Choosing moments to bound the energy of a seven-site cluster with 10 bonds in the Hubbard model

The seven sites have one orbital each, and the 10 bonds are 1–2–3–4–5–6, 1–7, 3–5, 3–6, 3–7 and 4–6. The Hamiltonian is H = −t Σ hᵢⱼ + U Σ nᵢ↑nᵢ↓, where hᵢⱼ = Σσ (c†ᵢσ cⱼσ + h.c.) hops along a bond. Here t = 1 and U = 8, so energies are in units of t.

E₀ is the lowest energy of this finite lattice model with four electrons. Which of nine families of constraints raise a lower bound on it most cheaply?

Bounds are rounded outwards (lower ones down, upper ones up). Unless stated otherwise, gaps and percentages come from the printed numbers.

The one-electron levels are −3.223, −1.543, 0, 0.543, 1 (twice) and 2.223, so four free electrons close a shell below a gap of 1.543, at a total of −9.53. With the interaction, the best determinant found, which breaks spin symmetry with |n↑ − n↓| up to 0.79, gives E₀ ≤ −5.80903, and a Lanczos vector of spin 0 over 441 determinants gives E₀ ≤ −7.32795. Their difference, 1.51892, serves as the correlation energy.

A ground state makes the matrix ⟨A†B⟩ positive semidefinite for A, B in any list of operators, and has ⟨A†(Σnᵢ − 4)⟩ = 0, so the least ⟨H⟩ under these conditions is a lower bound. The first list has 1, cᵢσ, nᵢ, nᵢ↑nᵢ↓, cᵢ↑cᵢ↓, the spins Sᵢ and their adjoints. Averaging over spin rotations and the 12 permutations of the sites that preserve H leaves 62 unknown moments, and the bound is −9.53098, which up to rounding is no better than dropping the interaction. No state has the optimal moments found. They make site 1 empty, single and double with probabilities p₀ = 0.238, p₁ = 0.762 and p₂ = 0.000, for which Cauchy–Schwarz limits √(⟨h₁₂⟩² + ⟨h₁₇⟩²) to √(8p₁)(√p₀ + √p₂) = 1.20, yet they have √(1.233² + 1.233²) = 1.74.

At site 4 the equations of motion are
  [c₄↑, H] = −c₃↑ − c₅↑ − c₆↑ + 8n₄↓c₄↑,
  [n₄↓c₄↑, H] = 8n₄↓c₄↑ − (n₄↓c₃↑ − S⁻₄c₃↓ + c†₃↓c₄↑c₄↓) − (n₄↓c₅↑ − S⁻₄c₅↓ + c†₅↓c₄↑c₄↓) − (n₄↓c₆↑ − S⁻₄c₆↓ + c†₆↓c₄↑c₄↓).
They suggest some of these nine candidates, each taken together with adjoints, spin-rotated images and i ↔ j:
- Hubbard operators: nᵢ↓cᵢ↑ on the 7 sites
- bond hops: c†ᵢσ cⱼσ′ on the 10 bonds
- spin-dressed electrons: Sᶻᵢcⱼ↑ + S⁻ᵢcⱼ↓ on the 10 bonds
- pair-dressed holes: c†ⱼ↓cᵢ↑cᵢ↓ on the 10 bonds
- spin-dressed Hubbard operators: Sᶻᵢ(nⱼ↓ − ½)cⱼ↑ + S⁻ᵢ(nⱼ↑ − ½)cⱼ↓ on the 10 bonds
- distant pairs: cᵢσ cₖσ′ on the 8 pairs i, k two bonds apart
- two-site density matrices: ρ ⪰ 0 on the 10 bonds
- three-site density matrices: ρ ⪰ 0 on the 14 connected triples
- stationarity conditions: ⟨[H, A†B]⟩ = 0, true of any eigenstate, for A and B of the form cᵢ↑ or nᵢ↓cᵢ↑

Each round tries every candidate left. The table gives the share of the remaining gap that it closes, and in brackets the moments that it adds. Of those that close at least 2% and a third of the round's largest share, the best per added moment is kept. A row ends when its family is kept. We stop after six rounds. Figures for sets whose bounds aren't printed use unrounded values.

candidate | round 1 | round 2 | round 3 | round 4 | round 5 | round 6
Hubbard operators | 87% (22) | 78% (11)
bond hops | 69% (73) | 62% (66) | 25% (66) | 10% (50) | 4% (50) | 4% (24)
spin-dressed electrons | 0% (68) | 26% (57) | 79% (75)
pair-dressed holes | 65% (61) | 53% (54) | 22% (76) | 49% (97) | 29% (134) | 41% (76)
spin-dressed Hubbard operators | 0% (80) | 19% (69) | 56% (75) | 75% (91)
distant pairs | 0% (25) | 0.4% (25) | 6% (20) | 2% (20) | 0.2% (20) | 0% (16)
two-site density matrices | 45% (11)
three-site density matrices | 81% (301) | 65% (290) | 55% (282) | 68% (233) | 55% (196)
stationarity conditions | 0% (26) | 3% (23) | 11% (19) | 7% (19) | 3% (19) | 8% (8)

round | added | moments | largest block | seconds for the kept set | E₀ ≥ | gap/correlation energy
1 | two-site density matrices | 73 | 10 | 0.07 | −8.54662 | 80%
2 | Hubbard operators | 84 | 10 | 0.04 | −7.59024 | 17%
3 | spin-dressed electrons | 159 | 21 | 0.07 | −7.38187 | 3.5%
4 | spin-dressed Hubbard operators | 250 | 32 | 0.2 | −7.34152 | 0.89%
5 | three-site density matrices | 446 | 32 | 0.4 | −7.33401 | 0.40%
6 | pair-dressed holes | 522 | 43 | 0.4 | −7.33151 | 0.23%

The spin-dressed electrons work together with the two-site density matrices: they raise the bound by under 0.001 in round 1, but by 0.318 in round 2. Once the spin-dressed Hubbard operators are in, the gain from three-site density matrices falls from 0.037 to 0.00751. Leaving one family out of the final set multiplies its gap by 1.00 (two-site density matrices), 5.4 (Hubbard operators), 7.1 (spin-dressed electrons), 2.4 (spin-dressed Hubbard operators), 2.7 (three-site density matrices) and 1.70 (pair-dressed holes).

Here are some uncertified moments of the optima found, beside the symmetry-averaged trial state's. Some spin correlations are left out.

moment | round 1 | round 2 | round 6 | trial state
⟨n₁⟩ | 0.541 | 0.604 | 0.595 | 0.594
⟨n₂⟩ | 0.554 | 0.646 | 0.614 | 0.614
⟨n₃⟩ | 0.696 | 0.579 | 0.554 | 0.553
⟨n₄⟩ | 0.552 | 0.508 | 0.541 | 0.542
⟨n₁↑n₁↓⟩ | 0.004 | 0.009 | 0.018 | 0.018
⟨n₂↑n₂↓⟩ | 0.001 | 0.009 | 0.009 | 0.009
⟨n₃↑n₃↓⟩ | 0.009 | 0.023 | 0.026 | 0.026
⟨n₄↑n₄↓⟩ | 0.015 | 0.014 | 0.018 | 0.019
⟨h₁₂⟩ | 0.989 | 0.965 | 0.964 | 0.964
⟨h₂₃⟩ | 0.918 | 0.637 | 0.591 | 0.587
⟨h₃₄⟩ | 0.758 | 0.759 | 0.762 | 0.762
⟨h₄₅⟩ | 0.979 | 0.949 | 0.958 | 0.959
⟨S₁·S₂⟩ | – | – | −0.172 | −0.172
⟨S₂·S₃⟩ | – | – | −0.045 | −0.045
⟨S₃·S₄⟩ | – | – | −0.082 | −0.082
⟨S₄·S₅⟩ | – | – | −0.145 | −0.145

With the multipliers checked in interval arithmetic, the families kept give −7.33151 ≤ E₀ ≤ −7.32795. For other values of U, here is the bracket with the first list and Hubbard operators, and the share of it that one more family closes.

U | −8 | −2 | 1 | 2 | 4 | 16
E₀ ≤ | −18.950 | −10.999 | −9.009 | −8.596 | −8.001 | −6.752
E₀ ≥ | −19.342 | −11.096 | −9.028 | −8.653 | −8.142 | −7.239
bond hops | 0% | 2% | 7% | 7% | 6% | 18%
spin-dressed electrons | 24% | 52% | 64% | 66% | 68% | 72%
pair-dressed holes | 23% | 30% | 24% | 21% | 17% | 11%
spin-dressed Hubbard operators | 10% | 20% | 36% | 37% | 38% | 58%
distant pairs | 0% | 0% | 0% | 0% | 0% | 0%
two-site density matrices | 7% | 17% | 7% | 7% | 5% | 18%
three-site density matrices | 47% | 52% | 47% | 48% | 51% | 70%
stationarity conditions | 1% | 1% | 1% | 1% | 4% | 12%